A Delsarte–Yudin test of the tensor product of simplices with 7 and 9 vertices as a ground state of 1/(r² + 2) on S⁴⁷

N = 63 classical particles lie on the unit sphere in ℝ⁴⁸, and r is the chord between two. The energy E sums 1/(r² + 2) over all 1953 pairs, and E₀ is its minimum. The candidate is the tensor products of unit vectors to the vertices of regular simplices of 7 and 9 points.

Bounds are rounded outwards (lower ones down, upper ones up) after allowing for numerical error, which can move even a round value. Unlike other decimals, differences from a bound (also as percentages) use its printed value, and shares of the slack are rounded so that they add up.

Inner products multiply. Changing a factor contributes −1/6 and −1/8 respectively, in 6 and 8 ways.

With t = x·y = 1 − r²/2, a pair has f(t) = 1/(4 − 2t). The zonal polynomials of S⁴⁷ are P₁ = t, P₂ = (48t² − 1)/47, P₃ = (50t³ − 3t)/47, P₄ = (2600t⁴ − 300t² + 3)/2303, P₅ = (2808t⁵ − 520t³ + 15t)/2303, … Decimals are calculated from unrounded values, and then rounded.
t | partners n | f | P₂ | P₃ | P₄ | P₅
−1/6 | 6 | 3/13 | 1/141 | 29/5076 | −11/7614 | −1/5076
−1/8 | 8 | 4/17 | −1/188 | 71/12032 | −11/24064 | −79/192512
1/48 | 48 | 24/95 | −1/48 | −73/55296 | 827/663552 | 473/3538944
So E/N = ½ Σ n f = 161591/20995. The candidate's structure factors S_k = 1 + Σ n P_k are S₁ = 0, S₂ = 0, S₃ = 6125/6016, S₄ = 25207/24064, S₅ = 385775/385024, so it's a 2-design. Any configuration's S_k are sums of squares, and for h = Σ c_k P_k,
2E/N = 63c₀ − h(1) + Σ n (f − h) + Σ_(k≥1) c_k S_k.
A bound needs h ≤ f and c₁, c₂, … ≥ 0.

Interpolating f at its own −1/6, −1/6, −1/8, −1/8, 1/48, 1/48 gives Newton coefficients 3/13, 18/169, 144/2873, 1152/48841, 55296/4639895, 0.006021479, and h = 0.2513212 + 0.1269085 P₁ + 0.06292711 P₂ + 0.03040305 P₃ + 0.01355634 P₄ + 0.004938557 P₅. It proves E₀/N ≥ 7.67159, and misses the candidate by (c₃S₃ + c₄S₄ + c₅S₅)/2 ≈ 0.0251.

In an ideal 2-design, the 62 partners would have Σt = −1, Σt² = 5/16. Radau quadrature puts them at −1 and the root of 976t + 11, that is at −1, −0.0113, with weights 0.3, 61.7. Let h touch f nearby. The divided differences of f at −1, 0, 0 are
order 0: 1/6, 1/4, 1/4
order 1: 1/12, 1/8
order 2: 1/24
Newton's products expand as
t + 1 = 1 + P₁
(t + 1)t = 1/48 + P₁ + (47/48) P₂
So h = 289/1152 + (1/8) P₁ + (47/1152) P₂. The slack f − h = (1/24)(t + 1)t²/(2 − t) is nonnegative on [−1, 1). Hence E₀/N ≥ (63c₀ − h(1))/2 = (63 × 289/1152 − 5/12)/2, and
7.69401 ≤ E₀/N ≤ 7.69665.

These bounds differ by 0.00264, which is 2.8% of the 0.0943 saved over random positions. Of the slack, 50.8% comes from t = −1/6, 40.7% from t = −1/8 and 8.5% from t = 1/48. The candidate is not a ground state: numerical descent reaches a verified E/N ≤ 7.69596, which is below the candidate's E/N by 0.000682, or 26% of the gap. So 7.69401 ≤ E₀/N ≤ 7.69596.

Lower degrees give 7.6879 (degree 1, contacts at −0.016).